Exactly solvable pieces for the spin-2 Heisenberg model on the doubly decorated face-centred cubic lattice, J = (1, −1/4)

Spins 2 sit on the infinite face-centred cubic lattice with two extra sites in a row on every bond. Its 3D cell has 13 sites (A, B1 to B12), and B11(−1,0,−1) is B11 shifted by (−1,0,−1) cells. Each cell's 18 bonds form two symmetry classes:
class 1, J₁ = 1: A–B1, A–B2, A–B3, A–B4, A–B5, A–B6, A–B7, A–B8, A–B9, A–B10, A–B11(−1,0,−1), A–B12 (making twelve-arm stars)
class 2, J₂ = −1/4: B1–B2(0,1,1), B3–B11, B4–B8(1,−1,0), B5–B12(0,0,1), B6–B7(0,−1,0), B9–B10(−1,0,0) (making dimers)
H = Σ J Sᵢ·Sⱼ counts each bond once, with ħ = 1. Bound the ground-state energy per site, e.

Decimal bounds are rounded outwards (lower ones down, upper ones up). Gaps and percentages come from the printed numbers.

Let cₖ be the mean of ⟨S·S⟩ over class k. The classes have 12/13 and 6/13 bonds per site, so e = (12/13)c₁ − (3/26)c₂. An operator inequality on a small piece, averaged over its symmetry copies, constrains c₁ and c₂ in any state. Minimizing e under such constraints gives a lower bound. A piece's sites are numbered as listed, and a sum of spins shares its letter with its quantum number.

Single bonds allow −6 ≤ c₁, c₂ ≤ 4, so e ≥ −6, with the optimum c = (−6, 4).

Stars.
(a) On the twelve-arm star {A, B1, B2, B3, B4, B5, B6, B7, B8, B9, B10, B12, B11(−1,0,−1)}, K = S₂+…+S₁₃ and T = S₁+K give S₁·K = (1/2)T(T+1) − (1/2)K(K+1) − 3, with minimum −50 at (K, T) = (24, 22) (next −48 at (23, 21), then −46 at (22, 20)). Its twelve bonds of class 1 give 12c₁ ≥ −50, which the last optimum's −72 violates.
By c₂ ≤ 4 and (a), e = (3/26)(−c₂) + (1/13)(12c₁) ≥ −6/13 − 50/13 = −56/13, now at c = (−25/6, 4).

Trial states give upper bounds.
Put B1, B2, B3, B4, B5, B6, B7, B8, B9, B10, B11 and B12 down and A up in every cell. Then 12 of 12 and 0 of 6 bonds are antiparallel, so c = (−4, 4) and e ≤ −54/13 < −4.1538.
On each antiparallel bond, with i up and j down, now apply exp(−2iθ SˣᵢSʸⱼ), and write s = sin θ, u = cos θ. These gates commute, and a partner of spin S shortens a site's mean spin by u^(2S). Summing 2S over a site's partners gives m = 48 (A) and 4 (B1, B2, B3, B4, B5, B6, B7, B8, B9, B10, B11, B12). With g = uᵐ⁻¹, a gated bond's ⟨S·S⟩ is multiplied by gᵢgⱼ + s(gᵢ + gⱼ), and any other's by u^(2S) for each partner that its ends don't share:
  c₁ = −4u⁵⁰ − 4su³ − 4su⁴⁷
  c₂ = 4u⁸
At s = 0.04, c ≈ (−4.1567, 3.9745) and e ≤ −4.2955.

Each row keeps the pieces above it, except in the last column. Gaps run from the exact fractions above to the −4.2955 of the gated state, relative to its magnitude.
pieces added | inequalities kept for these pieces (the strongest for each left side) | e ≥ | gap | e ≥ from these and single bonds
single bonds | 4 | −6.0000 | 40% | −6.0000
stars | 2 | −4.3077 | 0.28% | −4.3077
Of the inequalities kept in all rows together, one isn't printed above, as no bound in the table needs it.

So −4.3077 ≤ e ≤ −4.2955. The gated state leaves slack 0.0255 in c₂ ≤ 4 and 0.1196 in (a). Multiplied by 3/26 and 1/13, that is 24% and 75% of the gap of 0.0122 (99% in all, owing to rounding). With e ≤ −4.2955, the inequalities above force −4.167 ≤ c₁ ≤ −4.153; c₂ ≥ 3.894. Separable pairs have c₁ ≥ −4, so there are entangled bonds in class 1.